A particle in a polyiamond of 16 triangles

·· ▲A ·· ·· ·· ·· ·· ··
·· ▼B ▲C ▼D ▲E ▼F ▲G ··
▼H ▲I ▼J ·· ▼K ▲L ▼M ▲N
·· ·· ·· ·· ·· ▼O ·· ▼P

These equilateral triangles of side 1 are joined along their common edges. Bound the lowest eigenvalue λ₁ of the continuum −∇² with hard walls. Which corners limit the accuracy?

Bounds are rounded outwards (lower ones down, upper ones up), and the tabulated levels μ are rounded down. Gaps come from the printed bounds.

The area is 4√3, so Faber–Krahn gives λ₁ ≥ 2.622. Along the three lattice directions, chord lengths ℓ are at most (3, 3, 2) in D, E, F and G; (3, 2, 2) in C, K, L and M; (2, 2, 2) in J. Each chord costs at least π²/ℓ², |∇ψ|² is 2/3 of the three squared derivatives' sum, and no triangle, listed or not, has a smaller Σ1/ℓ² than the first, so λ₁ ≥ (2π²/3)(1/9 + 1/9 + 1/4) ≥ 3.107.

Crouzeix–Raviart functions are linear on each triangle and match only at edge midpoints. Their lowest level μ obeys μu = 16u − 4s, where s sums u over the other edges of an edge's two triangles. By Collatz–Wielandt, the largest s/u for any positive u on the 16 inner edges bounds μ from below:

edge | u | s | s/u ≤
AB | 10 | 27 | 2.700
BC | 27 | 10 + 40 + 27 = 77 | 2.852
CD | 40 | 27 + 27 + 60 = 114 | 2.850
CJ | 27 | 27 + 40 + 11 = 78 | 2.889
DE | 60 | 40 + 62 + 70 = 172 | 2.867
EF | 62 | 60 + 70 + 48 = 178 | 2.871
EK | 70 | 60 + 62 + 80 = 202 | 2.886
FG | 48 | 62 + 75 = 137 | 2.855
GM | 75 | 48 + 99 + 69 = 216 | 2.880
HI | 4 | 11 | 2.750
IJ | 11 | 27 + 4 = 31 | 2.819
KL | 80 | 70 + 99 + 62 = 231 | 2.888
LM | 99 | 75 + 80 + 62 + 69 = 286 | 2.889
LO | 62 | 80 + 99 = 179 | 2.888
MN | 69 | 75 + 99 + 24 = 198 | 2.870
NP | 24 | 69 | 2.875

So μ ≥ 16 − 4×26/9 = 40/9, from CJ and LM. Liu's bound 1/λ₁ ≤ 1/μ + (0.1893h)² allows for what such functions miss on triangles of side h. With h = 1 it gives λ₁ ≥ 3.833. From above, take a continuous piecewise linear ψ with these values on the lattice with h = 1/2, where dots lie on the wall:

         ·
       ·   ·
     ·   0   ·   ·   ·   ·   ·
       ·   1   2   7  12  11   ·
 ·   ·   ·   1   ·  13  19  13   ·
   ·   0   0   ·   ·  13  15   7   ·
     ·   ·   ·       ·   7   ·   2   ·
                       ·   ·   ·   ·
                         ·       ·

With Σψ² = 1515 and Σψψ′ = 3053 over neighbouring pairs, λ₁ ≤ 32(4545 − 3053)/(4545 + 3053) ≤ 6.284. On finer meshes, the same two methods give:

h | edges | μ | lower | upper | gap/upper | time
1/2 | 80 | 5.142 | 4.915 | 6.275 | 22% | 9 ms
1/4 | 352 | 5.38211 | 5.318 | 5.753 | 7.6% | 20 ms
1/8 | 1472 | 5.46979 | 5.453 | 5.602 | 2.7% | 40 ms
1/16 | 6016 | 5.503 | 5.498 | 5.554 | 1.0% | 0.3 s (also bounding λ₂ to λ₅)

The finest mesh also proves λ₂ ≥ ρ = 9.48. For a normalized trial state u of energy Λ < ρ and a field σ with div σ = −Λu, let η² = ∫|σ − ∇u|². Lehmann–Goerisch gives 1/λ₁ ≤ 1/Λ + ρη²/(Λ²(ρ − Λ)).

degree | triangles | η² | lower | upper Λ | gap/upper | time
2 | 64 | 0.088 | 5.38 | 5.591 | 3.8% | 10 ms
4 | 64 | 0.022 | 5.487 | 5.540 | 0.96% | 20 ms
2 | 160, graded | 0.018 | 5.499 | 5.543 | 0.79% | 20 ms
4 | 256, graded | 0.000105 | 5.52551 | 5.52577 | 0.0047% | 50 ms

At a corner of angle θ, ψ grows as r to the power 180°/θ. With degree 4 and no grading, the small triangles that touch singular corners hold these shares of η²:

corner shared by | angle | exponent | share
LMNOP | 300° | 3/5 | 70.1%
CDEJK | 300° | 3/5 | 28.3%
BCHIJ | 300° | 3/5 | 0.7%
ABCD | 240° | 3/4 | 0.3%
FG | 120° | 3/2 | 0.2%
the other four together | – | – | <0.1%

The rest of the mesh holds 0.4%.